How many s, p, d and f electrons does Ce⁸⁺ have?

Ce⁸⁺ (tin-like cerium) has 50 electrons and a fixed nucleus, with H = Σᵢ(−½∇ᵢ² − 58/rᵢ) + W (continuum, nonrelativistic, atomic units), where W sums 1/rᵢⱼ over 1225 pairs. Let n count the electrons with orbital angular momentum l. Bound ⟨n⟩ in an exact ground state, of energy E.

Bounds are rounded outwards (lower ones down, upper ones up). The gap and percentages come from the printed numbers.

The Hartree–Fock determinant [Kr] 4d¹⁰ 5s² 5p² ³P gives E ≤ −8551. So for any number t, a lower bound L on H + tn gives, in the ground state, t⟨n⟩ ≥ L − E ≥ L + 8551. Smearing the 50 electrons to Gaussians of width s lowers their repulsion, and their difference from a screening charge (charges q shaped like exp(−r²/a²)) has a positive Coulomb energy. Dropping that square gives Onsager's inequality W ≥ Σᵢu(rᵢ) − D, with u(r) = maxₛ[Σq erf(r/√(a² + s²))/r − 1/(√(2π)s)] and D = ΣΣqq′/√(π(a² + a′²)). That leaves independent electrons, whose lowest levels we add up. At t = 0, (q, a) = (1.8, 0.026), (6.4, 0.078), (17.3, 0.21), (23.9, 0.64) gives D ≤ 3101.84 (the unrounded sum of self-energies near 49.7, 209, 569, 356 and cross terms near 158, 166, 75.8, 558, 268, 693). At a few radii, with one term for each Gaussian and the smeared electron's self-energy last, adding the terms as rounded:

r | best s | u(r) | screened charge 58 − ru
0.02 | 0.019 | 56 + 88 + 92 + 42 − 21 = 257 | 52.9
0.05 | 0.028 | 33.7 + 77.6 + 90.5 + 42.0 − 14.2 = 229.6 | 46.5
0.1 | 0.043 | 17.9 + 56.8 + 84.9 + 41.7 − 9.3 = 192.0 | 38.8
0.2 | 0.072 | 9.0 + 31.8 + 69.0 + 40.6 − 5.5 = 144.9 | 29.0
0.5 | 0.17 | 3.60 + 12.80 + 34.29 + 34.15 − 2.35 = 82.49 | 16.8
1 | 0.33 | 1.80 + 6.40 + 17.29 + 22.72 − 1.21 = 47.00 | 11.0
2 | 0.81 | 0.90 + 3.20 + 8.64 + 11.88 − 0.49 = 24.13 | 9.7

Lower bounds on the filled levels of −½∇² − 58/r + u are 1s² −1430.72, 2s² −229.36, 2p⁶ −218.47, 3s² −53.59, 3p⁶ −48.66, 3d¹⁰ −39.20, 4s² −14.38, 4p⁶ −12.47, 4d¹⁰ −9.03, 5s² −5.42, 4f² −4.87, so E ≥ −5636.58 − 3101.84 ≥ −8739. That gap, 188 or 2.2% of the upper bound's size, gets divided by t, so t can't be small, while a large t distorts the atom.

The term tn shifts every level of one l by t, so t > 0 bounds the count from below and t < 0 from above. Each time the screening is refitted and the levels are refilled. An l that the determinant leaves empty is only lowered. The table has the best t of a round series, and, if that gives information, a smaller and a larger one.

l | t | L | count
s | 100 | −8220 | ≥ 3.3
s | 200 | −7820 | ≥ 3.6
s | 500 | −7158 | ≥ 2.7
s | −10 | −8858 | ≤ 30.7
s | −20 | −9045 | ≤ 24.7
s | −50 | −9852 | ≤ 26.1
p | 20 | −8453 | ≥ 4.9
p | 50 | −8116 | ≥ 8.7
p | 100 | −7816 | ≥ 7.3
p | −20 | −9288 | ≤ 36.9
p | −50 | −10309 | ≤ 35.2
p | −100 | −12416 | ≤ 38.7
d | 20 | −8497 | ≥ 2.7
d | 50 | −8276 | ≥ 5.5
d | 100 | −8275 | ≥ 2.7
d | −20 | −9279 | ≤ 36.4
d | −50 | −10239 | ≤ 33.8
d | −100 | −12158 | ≤ 36.1
f | −20 | −9042 | ≤ 24.6
f | −50 | −9731 | ≤ 23.6
f | −100 | −11520 | ≤ 29.7

With the s levels raised by 200, (q, a) = (1.8, 0.026), (6.2, 0.078), (15.4, 0.2), (26.3, 0.62) gives D ≤ 3056.63 and, per electron, the lower bounds 1s² −1233.78, 2p⁶ −220.93, 3p⁶ −49.84, 3d¹⁰ −40.57, 2s² −31.67, 4p⁶ −12.40, 4d¹⁰ −8.95, 4f⁸ −4.72, so H + tn ≥ −4762.88 − 3056.63 ≥ −7820. Compared with t = 0, the filling has 6 more in 4f, with 2 fewer in 3s, 2 fewer in 4s and 2 fewer in 5s. Hence the s count is ≥ (−7820 + 8551)/200 ≥ 3.6.

With the p levels lowered by 50, (q, a) = (2.6, 0.031), (9.3, 0.1), (19.8, 0.29), (17.1, 1.5) gives D ≤ 2589.12 and, per electron, the lower bounds 1s² −1444.55, 2p⁶ −282.66, 2s² −243.61, 3p⁶ −111.54, 4p⁶ −71.75, 3s² −66.35, 5p⁶ −59.06, 6p⁶ −54.28, 3d¹⁰ −52.49, 7p⁴ −52.47, so H + tn ≥ −7719.54 − 2589.12 ≥ −10309. Compared with t = 0, the filling has 6 more in 5p, 6 more in 6p and 4 more in 7p, with 2 fewer in 4s, 10 fewer in 4d, 2 fewer in 4f and 2 fewer in 5s. Hence the p count is ≤ (−10309 + 8551)/(−50) ≤ 35.2.

With the d levels lowered by 50, (q, a) = (2.4, 0.03), (9.5, 0.1), (20.2, 0.28), (17.3, 1.1) gives D ≤ 2853.40 and, per electron, the lower bounds 1s² −1437.32, 2s² −235.49, 2p⁶ −224.59, 3d¹⁰ −95.33, 4d¹⁰ −63.51, 3s² −59.65, 5d¹⁰ −55.05, 3p⁶ −54.75, 6d² −52.64, so H + tn ≥ −7385.14 − 2853.40 ≥ −10239. Compared with t = 0, the filling has 10 more in 5d and 2 more in 6d, with 2 fewer in 4s, 6 fewer in 4p, 2 fewer in 4f and 2 fewer in 5s. Hence the d count is ≤ (−10239 + 8551)/(−50) ≤ 33.8.

Taking the best rows, and that each count lies between 0 and 50:

l | determinant | certified
s | 2 + 2 + 2 + 2 + 2 | 3.6 to 24.7
p | 6 + 6 + 6 + 2 | 8.7 to 35.2
d | 10 + 10 | 5.5 to 33.8
f | 0 | 0.0 to 23.6

The lower bounds account for 17.8 of the 50 electrons, or 36%. The table shows a positive mean count for s, p and d, and leaves that open for f.